Bounds on the spin states of a linear bridge between formally e_g¹ and e_g² ions

The cluster has five orbitals and five electrons, with model parameters in eV:
- ion A: orbitals z² and x²−y² at ε = 2.4, with x²−y² raised by 1; U = 5, J = 0.8
- ligand L: orbital z at ε = 0; no interaction
- ion B: orbitals z² and x²−y² at ε = −2.4; U = 5, J = 0.8
Each atom has Σ εᵢnᵢ + U Σ nᵢ↑nᵢ↓, plus Kanamori's (U − 5J/2)nᵢnⱼ − 2J Sᵢ·Sⱼ + J(c†ᵢ↑c†ᵢ↓cⱼ↓cⱼ↑ + h.c.) for each pair of its orbitals. The hopping −t Σσ (c†ᵢσ cⱼσ + h.c.) has t = 0.6 for A(z²)–L(z) and B(z²)–L(z).

E(S) is this finite model's lowest energy with total spin S, measured from 0.2 eV, the rounded minimum without hopping. Which spin is lowest, and how much of the Hilbert space does a proof need?

Bounds are rounded outwards (lower ones down, upper ones up, after a tiny safety margin that can shift even round values). Unless stated otherwise, differences and percentages come from the printed numbers, and those marked ≤ are rounded up.

Write n(s) for an atom with n electrons and spin s. The atomic multiplets used below are
- A: 0(0) at 0; 1(1/2) at 2.4; 2(0) at 9.519 and 12.081; 3(1/2) at 20.2; 4(0) at 33.6
- L: 0 for any filling
- B: 1(1/2) at −2.4; 2(1) at −2.2; 2(0) at −0.6; 3(1/2) at 3.8

Sort the states of spin S into classes by the multiplet on each atom. If a state's parts have lengths xₖ, then ⟨H⟩ ≥ Σ fₖxₖ² − 2Σ τₖₗxₖxₗ, where fₖ is class k's atomic energy and τₖₗ, for l < k, is the norm of the hopping between two classes. So this comparison matrix's lowest eigenvalue bounds E(S) from below. H also conserves the parity of the electron count in each of {A(z²), L(z), B(z²)}, A(x²−y²) and B(x²−y²), so each parity sector can have its own matrix, and E(S) is at least the least of their bounds. Numerically a lowest state lies in (even, even, odd) for S = 1/2 and 3/2. There the matrix has 16 classes for S = 1/2 and six classes for S = 3/2.

class | A L B | f | τ to earlier rows, S = 1/2 | τ to earlier rows, S = 3/2 | x² at the bound, S = 1/2 | true weight
1 | 1(1/2) 2(0) 2(1) | 0 | – | – | 0.980 | 0.983
2 | 1(1/2) 2(0) 2(0) | 1.6 | – | no such state | 0.002 | <10⁻⁵
3 | 0(0) 2(0) 3(1/2) | 3.6 | – | no such state | 0.0006 | 0.0004
4 | 1(1/2) 1(1/2) 3(1/2) | 6 | 0.600 to 1, 0.600 to 2, 0.849 to 3 | 0.600 to 1 | 0.011 | 0.010
5 | 2(0) 2(0) 1(1/2) | 6.919 | – | no such state | 0.00007 | 0.00007
6 | 2(0) 1(1/2) 2(1) | 7.119 | 0.566 to 1, 0.735 to 5 | 0.566 to 1 | 0.006 | 0.006
7 | 2(0) 1(1/2) 2(0) | 8.719 | 0.566 to 2, 0.424 to 5 | no such state | 0.00001 | <10⁻⁵
8 | 2(0) 2(0) 1(1/2) | 9.481 | – | no such state | <10⁻⁵ | <10⁻⁵
9 | 2(0) 1(1/2) 2(1) | 9.681 | 0.199 to 1, 0.735 to 8 | 0.199 to 1 | 0.0004 | 0.0004
10 | 2(0) 1(1/2) 2(0) | 11.281 | 0.199 to 2, 0.424 to 8 | no such state | <10⁻⁵ | <10⁻⁵
11 | 2(0) 0(0) 3(1/2) | 13.119 | 0.801 to 4, 0.735 to 6, 0.424 to 7 | no such state | 0.0001 | 0.0001
12 | 2(0) 0(0) 3(1/2) | 15.681 | 0.281 to 4, 0.735 to 9, 0.424 to 10 | no such state | <10⁻⁵ | <10⁻⁵
13 | 3(1/2) 1(1/2) 1(1/2) | 17.6 | 0.281 to 5, 0.801 to 8 | – | <10⁻⁵ | <10⁻⁵
14 | 3(1/2) 0(0) 2(1) | 17.8 | 0.199 to 6, 0.566 to 9, 0.600 to 13 | 0.199 to 6, 0.566 to 9, 0.600 to 13 | <10⁻⁵ | <10⁻⁵
15 | 3(1/2) 0(0) 2(0) | 19.4 | 0.199 to 7, 0.566 to 10, 0.600 to 13 | no such state | <10⁻⁵ | <10⁻⁵
16 | 4(0) 0(0) 1(1/2) | 31 | 0.849 to 13 | no such state | <10⁻⁵ | <10⁻⁵

With their entries unrounded, the matrices' lowest eigenvalues are at least −0.1138 and −0.1074. Next, keep all states below a cut in f. Alone they give an upper bound. Keeping their coupling to the rest, whose own block is replaced by floors from its comparison matrix, gives a lower bound. For S = 1/2 the cuts keep 1, 6, 12, 38 and 54 of 75 states. The last row is a verified diagonalization, and the others took 0.2 s in all.

method | E(1/2) | E(3/2)
classes by charge alone | ≥ −0.2431 | ≥ −0.1806
classes by multiplet | ≥ −0.1157 | ≥ −0.1074
classes by multiplet and parity | ≥ −0.1138 | ≥ −0.1074
cut at 1 eV | [−0.114, 0.001] | [−0.108, 0.001]
cut at 3 eV | [−0.114, 0.001] | [−0.108, 0.001]
cut at 6 eV | [−0.114, 0.001] | [−0.108, 0.001]
cut at 10 eV | [−0.1107, −0.1092] | [−0.1074, −0.1073]
cut at 16 eV | [−0.1107, −0.1106] | [−0.1074, −0.1073]
all states | [−0.11061, −0.11060] | [−0.10734, −0.10733]

For S = 1/2 the multiplet bound in the sector shown misses the last row's upper end by 0.0032 eV, or 2.9% of |E(1/2)|, which measures the gain from hopping. Making the true state's couplings between classes all negative accounts for 1% of the unrounded slack; that part is interference around loops of classes. The ground state is a doublet, as the same diagonalization puts the spins not shown at or above 5.999 eV, and the quartet is 3.26 to 3.28 meV higher. Given its upper bound, the rows down to classes by multiplet already exclude the other spin shown.

With every hopping scaled, the bound by multiplet and parity and a numerical eigenvector give these brackets.

factor | E(1/2) | E(3/2) | width/|E(1/2)|
0.25 | [−0.00684, −0.00682] | [−0.00682, −0.00681] | ≤0.30%
0.5 | [−0.02757, −0.02737] | [−0.02717, −0.02716] | 0.73%
1.5 | [−0.270, −0.252] | [−0.23707, −0.23687] | 7.1%
2 | [−0.510, −0.459] | [−0.41112, −0.41056] | 11%